Entropy of a five-state model with exclusions on the square lattice

Each site of the infinite square lattice is in one of the states a, b, c, d, e. Nearest neighbours may not form the pairs ae, bd, be, cc, ce or dd, in either order. All allowed configurations have weight 1. Bound κ = lim Z^(1/N), where Z sums these weights on a rectangle of N sites with free boundaries. The entropy per site is ln κ.

Bounds are rounded outwards (lower ones down, upper ones up), and the gaps between them come from the printed numbers.

Let λₙ and μₙ be the growth factors of Z per row on an open strip and on a cylinder, with rows of n sites. Building Z column by column instead uses a matrix S that is symmetric, because the weights are mirror symmetric. Rayleigh's principle for S, with half of a strip as trial vector, gives κ^(n−m) ≥ λₙ/λₘ for odd m < n, and tr Sⁿ gives κⁿ ≤ μₙ for even n (Calkin–Wilf).

Each growth factor is the top eigenvalue of a transfer matrix T. Rows equivalent under spatial symmetry form one class. Entry (i, j) sums the weights of all rows of class j that can follow one of class i. Rows that are forbidden, or that nothing can follow, are left out.

Strip of 1, on a, b, c, d, e: T = [1 1 1 1 0; 1 1 1 0 0; 1 1 0 1 0; 1 0 1 0 1; 0 0 0 1 1] maps (34, 27, 26, 22, 10) to (109, 87, 83, 70, 32), so 70/22 ≤ λ₁ ≤ 87/27. Numerically, λ₁ ≈ 3.2029.
Strip of 2, on aa, ab, ac, ad, bb, bc, cd, de, ee: T = [1 2 2 2 1 2 2 0 0; 1 2 2 1 1 2 1 0 0; 1 2 1 2 1 1 1 0 0; 1 1 2 1 0 1 1 1 0; 1 2 2 0 1 2 0 0 0; 1 2 1 1 1 1 1 0 0; 1 1 1 1 0 1 1 1 0; 0 0 0 1 0 0 1 1 1; 0 0 0 0 0 0 0 2 1] maps (174, 151, 134, 108, 128, 122, 93, 27, 7) to (1518, 1317, 1169, 943, 1116, 1061, 809, 235, 61), so 1061/122 ≤ λ₂ ≤ 943/108. Numerically, λ₂ ≈ 8.7176. Closing it changes nothing, so μ₂ = λ₂.
Cylinder of 3, on aaa, aab, aac, aad, abb, abc, acd, bbb, bbc, dee, eee: T = [1 3 3 3 3 6 6 1 3 0 0; 1 3 3 2 3 6 4 1 3 0 0; 1 3 2 3 3 4 4 1 2 0 0; 1 2 3 2 1 4 4 0 1 0 0; 1 3 3 1 3 6 2 1 3 0 0; 1 3 2 2 3 4 3 1 2 0 0; 1 2 2 2 1 3 3 0 1 0 0; 1 3 3 0 3 6 0 1 3 0 0; 1 3 2 1 3 4 2 1 2 0 0; 0 0 0 0 0 0 0 0 0 2 1; 0 0 0 0 0 0 0 0 0 3 1] has the characteristic factor x⁶ − 21x⁵ − 15x⁴ + 252x³ + 364x² + 16x − 64, so μ₃ ≈ 21.106.

Each eigenvalue lies between a Rayleigh quotient and the largest ratio (Tv)ᵢ/vᵢ of a positive vector (Collatz–Wielandt), and what follows uses those enclosures unrounded, or the exact values. The table takes the best m, and gives the least gap so far in ln κ over the entropy, Δ ≈ 1.03 per site. The times at n = 3 and 5 include finding μₙ.
n | m | κ ≥ | κ ≤ | gap/Δ | time
2 | 1 | 2.7217 | 2.9526 | 7.9% | <0.01 s
3 | 1 | 2.7547 | – | 6.7% | 0.01 s
4 | 3 | 2.7917 | 2.8030 | 0.39% | 0.02 s
5 | 3 | 2.7922 | – | 0.37% | 0.08 s
6 | 5 | 2.7928 | 2.7942 | 0.049% | 0.6 s
7 | 5 | 2.7928 | – | 0.049% | 0.7 s
8 | 7 | 2.79288 | 2.79310 | 0.0076% | 16 s

Parity matters here: μ₃^(1/3) = 2.764 is below κ. The trial vector may also weight the states a, b, c, d, e along each side of the strip: (8, 7, 7, 5, 2) lifts √(λ₃/λ₁) from 2.7547 to 2.7913, and (12, 11, 10, 8, 6) lifts λ₄/λ₃ from 2.79175 to 2.79287.

Altogether 1.027073 ≤ ln κ ≤ 1.027153. With activities exp(∓0.02) for state a, μ₈ gives κ ≤ 2.76874 and κ ≤ 2.81793. By convexity, with κ ≥ 2.79288, its share ρ of the sites obeys 0.434 ≤ ρ ≤ 0.447.